Stability against breakup of a trion on a neutral donor with hole mass 1.25 and electron mass 1

Five point charges move in continuous three-dimensional space, with H = Σ pᵢ²/2mᵢ + Σᵢ<ⱼ qᵢqⱼ/rᵢⱼ and ħ = 1. Particles 1 to 5 have charges +1, +1, −1, −1, −1 and masses ∞, 1.25, 1, 1, 1. E is the bottom of the spectrum. No exclusion principle is imposed, as if identical particles were bosons or all had different internal states. Labels such as 13 name groups of particles. Is there a bound state, and by how much?

All bounds are rounded outwards (lower ones down, upper ones up). Percentages come from the printed numbers and, except the first trial function's, are rounded down.

By the HVZ theorem the continuum starts at the lowest breakup into two fragments. A trial energy proves binding only against lower bounds on those. A fragment with no attraction counts as 0, and a pair with attraction −g/r and ν = 1/mᵢ + 1/mⱼ has −g²/(2ν). Triples are bounded below by a verified local energy (Barta) or by their pairs, and quadruples by a splitting into triples. Upper bounds come from Gaussians or from their own breakups. Rounded outwards:
13, 14, 15: g = 1, ν = 1, energy −0.5
23, 24, 25: g = 1, ν = 1.8, energy [−0.27778, −0.27777]
123, 124, 125: [−0.50080, −0.50000], not shown to be below its pair 13
134, 135, 145: [−0.53050, −0.52774], at least 5.5% below its pair 13
234, 235, 245: [−0.29238, −0.29066], at least 4.6% below its pair 23
1234, 1235, 1245: [−0.94896, −0.81988]
1345: [−0.75114, −0.52774]
2345: [−0.41739, −0.29066]

The breakups, up to symmetry, are:
fragments | their charges | energy
1234 + 5 | 0, −1 | [−0.94896, −0.81988]
134 + 25 | −1, 0 | [−0.80828, −0.80551]
234 + 15 | −1, 0 | [−0.79238, −0.79066]
1345 + 2 | −2, +1 | [−0.75114, −0.52774]
123 + 45 | +1, −2 | [−0.50080, −0.50000]
2345 + 1 | −2, +1 | [−0.41739, −0.29066]
345 + 12 | −3, +2 | 0
The lowest is 1234 + 5.

A first trial function is exp(−Σ aᵢⱼrᵢⱼ²), with a₁₃ = a₁₄ = a₁₅ = 0.064, a₂₃ = a₂₄ = a₂₅ = 0.029 and the rest zero. Its kinetic energy is (3/2)Σaν ≈ (3/2)(3 × 0.064 × 1 + 3 × 0.029 × 1.8) ≈ 0.523. Each ⟨1/r⟩ is √(8/(πΩ)), where Ω is the pair's resistance in a network of conductances aᵢⱼ: Ω₁₂ = 16.70, Ω₁₃ = Ω₁₄ = Ω₁₅ = 12.38, Ω₂₃ = Ω₂₄ = Ω₂₅ = 18.66, Ω₃₄ = Ω₃₅ = Ω₄₅ = 21.51. The potential energy is 0.3905 − 3 × 0.4535 − 3 × 0.3694 + 3 × 0.3441 ≈ −1.046. The total, about −0.523, is 45% short of −0.94896.

Sums of such Gaussians, symmetrized and with every aᵢⱼ locally optimized as a random search adds terms, under a growing cap on their widths, give in ball arithmetic the upper bounds U. Margins are relative, and rounded down.
Gaussians | U | margin below −0.94896 | below −0.81988 (no proof) | seconds
1 | −0.722 | −24.0% | −12.0% | 0.03
4 | −0.827 | −12.9% | 0.868% | 0.2
12 | −0.866 | −8.75% | 5.62% | 1.0
35 | −0.87659 | −7.63% | 6.91% | 2.9
100 | −0.87872 | −7.41% | 7.17% | 8.9
300 | −0.87903 | −7.37% | 7.21% | 57

The best U is 0.059 below the fragments' own upper bound, but two upper bounds prove nothing. Binding stays unproved until 1234 + 5 can be shown to lie above −0.87903. A separate splitting of H into triples gives E ≥ −1.4390, so the binding energy is at most 0.620.

In the last trial state (⟨1/r⟩ is rounded so as to raise the energy, and ⟨r⟩ is uncertified):
pairs | qᵢqⱼ | ⟨1/r⟩ | ⟨r⟩ | ⟨r⟩ of the pair alone
12 | +1 | 0.38903 | 3.22 | –
13, 14, 15 | −1 | 0.60018 | 2.88 | 1.50
23, 24, 25 | −1 | 0.42163 | 3.56 | 2.70
34, 35, 45 | +1 | 0.30613 | 4.36 | –